A wire with six sharp bends

A hard-walled strip of width 1 has mitred corners. Its centre line comes from infinity, turns 135° left at A, runs 4.5, turns 150° right at B, runs 3, turns 90° left at C, runs 1.5, turns 30° left at D, runs 1, turns 60° left at E, runs 1.5, turns 75° right at F, and goes on for ever. Bound the eigenvalues λₙ of −∇² below the continuum's edge π².

Bounds are rounded outwards (lower ones down, upper ones up), and the sector's radius is rounded down. Gaps and binding energies come from the printed numbers.

A 30° sector of radius 3.863 fits into the outer corner at B, out to the inner corner. The first zero of J₆ is below 9.937, so λ₁ ≤ (9.937/3.863)² ≤ 6.618, which is already below the edge.

Let the two leads start 1/4 beyond the first and last inner corners. Cut each lead off. A hard wall at the cut raises the levels. A Robin wall with the coefficient κ = √(t − ε), where t is that lead's threshold, can only lower any level that lies below the energy ε. With ε at the edge, finite elements (Lehmann–Goerisch from below, Ritz from above) bracket the count:

lead kept, in widths | Robin levels ≥ | hard levels ≤ | count | time
0 | 5.820, 6.671, 9.014, 9.299, 10.44 | 5.822, 7.371, 9.195, 9.992 | 3 to 4 | 0.6 s
1/2 | 5.821, 6.920, 9.118, 9.367, 10.42 | 5.822, 7.046, 9.181, 9.735, 10.54 | 4 | 0.7 s
3/2 | 5.821, 6.976, 9.152, 9.445, 10.32 | 5.822, 6.984, 9.165, 9.542, 10.48 | 4 | 0.8 s

Putting ε at each level gives the lower bounds below, and trial tails that decay at the rate κ give the upper ones. Binding is the edge minus the upper bound.

n | κ | lower | upper | binding/edge | gap/binding
1 | 2.011 | 5.82137 | 5.82153 | 41.0% | 0.0040%
2 | 1.699 | 6.9797 | 6.9811 | 29.3% | 0.048%
3 | 0.8429 | 9.15838 | 9.15877 | 7.20% | 0.055%
4 | 0.6192 | 9.48505 | 9.48585 | 3.89% | 0.21%

So exactly four levels lie below the edge. By the same method, a lone bend has its lowest level in [9.8597, 9.8599] at 30°, [9.7195, 9.7199] at 60°, [9.5159, 9.5166] at 75°, [9.1690, 9.1702] at 90°, [6.9769, 6.9784] at 135° and [5.8233, 5.8309] at 150°. So by the upper bounds λ₁ binds 1.00 times as strongly as the sharpest bend alone. The table gives the trial probabilities (uncertified).

n | AB | BC | CD | DE | EF | both ends
1 | 49.8% | 50.0% | 0.2% | <0.1% | <0.1% | <0.1%
2 | 49.8% | 0.2% | <0.1% | <0.1% | <0.1% | 50.0%
3 | 2.3% | 28.6% | 38.5% | 11.9% | 12.8% | 5.9%
4 | 1.6% | 14.4% | 10.0% | 3.7% | 33.1% | 37.2%